One qubit and one mode with transverse coupling

With Pauli matrices X, Y, Z and an untruncated oscillator a, in units of a's quantum,
H = 0.25Z + a†a + 0.8X(a + a†).
Bound the ground energy E from below, by sums of squares and by constraints on the ground state's moments.

Bounds are rounded outwards (lower ones down, upper ones up). Gaps and percentages come from the printed numbers, unless stated otherwise.

H is real and commutes with Z(−1)^(a†a). A Ritz state with up to 10 quanta gives E ≤ −0.7363393, which is S ≈ 0.486 below the uncoupled level at −0.250. Dropping the square A†A with A = 0.8X + a leaves −0.64 + 0.25Z, so E ≥ −0.8900, a gap of 0.32 S.

Any other squares A†A may be dropped too, if what remains acts on the qubit alone. Letting A combine a, a† and qubit operators of the same symmetry gives −0.7788, closing 72% of that gap. Further terms in A, the best pair first:
Za and Za†: −0.7461, 94% closed.

Rounded, such a certificate is H = R + Σ Qᵢⱼvᵢ†vⱼ, with Q positive semidefinite and given by its lower triangle:
v = (X, iY, a, a†, Za, Za†),
Q = [0.355; −0.145, 0.355; 0.361, −0.039, 0.479; 0.039, −0.039, 0, 0.021; −0.039, 0.361, 0.02, 0, 0.479; −0.039, 0.039, 0, −0.02, 0, 0.021].
Expanding reproduces H's terms with oscillators, here up to adjoints:
Xa: 0.361 + 0.039 + 0.361 + 0.039 = 0.8
a†a: 0.479 + 0.021 + 0.479 + 0.021 = 1
iYa: 0.039 − 0.039 + 0.039 − 0.039 = 0
Za†a: 2·0.02 − 2·0.02 = 0
What remains is R = −0.752, so E ≥ −0.752. This short version closes 90% of the first gap.

Allowing every A that is linear in the oscillator is the same as minimizing ⟨H⟩ over moments of degree 2 with all ⟨A†A⟩ ≥ 0, and gives −0.7461. An eigenstate also has ⟨[H, O]⟩ = 0, which that optimum violates. For example, with shares from unrounded bounds:
[H, Xa] = −0.8 − Xa + 0.5iYa has the mean 0.035. Imposed alone, it closes 12% of what is left.
[H, iYa] = −0.8Z + 0.5Xa − iYa − 1.6(Za² + Za†a) has the mean 0.035. Imposed alone, it closes under 1% of what is left.
A ground state has ⟨O†[H, O]⟩ ≥ 0 as well, since O cannot lower its energy. One case limits the fourth moment:
O = a²: ⟨1.6Xa†²a + 2a†²a²⟩ ≤ 0.

In the table O runs over the products whose commutator fits the degree, and ⟨Oᵢ†[H, Oⱼ]⟩ is a positive matrix.
constraints | moments | lower bound | gap/S | time
degree 2: squares | 7 | −0.7461 | 0.020 | 10 ms
and [H, O] | 7 | −0.7436 | 0.015 | 10 ms
and O†[H, O] | 7 | −0.7436 | 0.015 | 20 ms
degree 4: squares alone | 17 | −0.7461 | 0.020 | 20 ms
and O†[H, O] for O = a² | 17 | −0.73668 | 7.0e-4 | 20 ms
and [H, O] | 17 | −0.73658 | 5.0e-4 | 20 ms
and O†[H, O] | 17 | −0.736356 | 3.4e-5 | 30 ms
Squares of degree 4 alone gain nothing, as their quartic terms cannot cancel. The solver's residuals are bounded with the ground state's ‖aᵏψ‖ ≤ 0.8ᵏ, which follows from taking those powers for O. Maximizing ⟨H⟩ under the last row's constraints gives E ≤ −0.7363307 with no trial state.

With ⟨H⟩ held below the Ritz bound, the sixth row encloses these moments of the equal mixture of ground states:
moment | first row's optimum (uncertified) | proved
⟨Z⟩ | −0.501 | [−0.488, −0.485]
⟨Xa⟩ | −0.701 | [−0.6769, −0.6763]
⟨a²⟩ | 0.561 | [0.5411, 0.5415]
⟨a†a⟩ | 0.501 | [0.4674, 0.4681]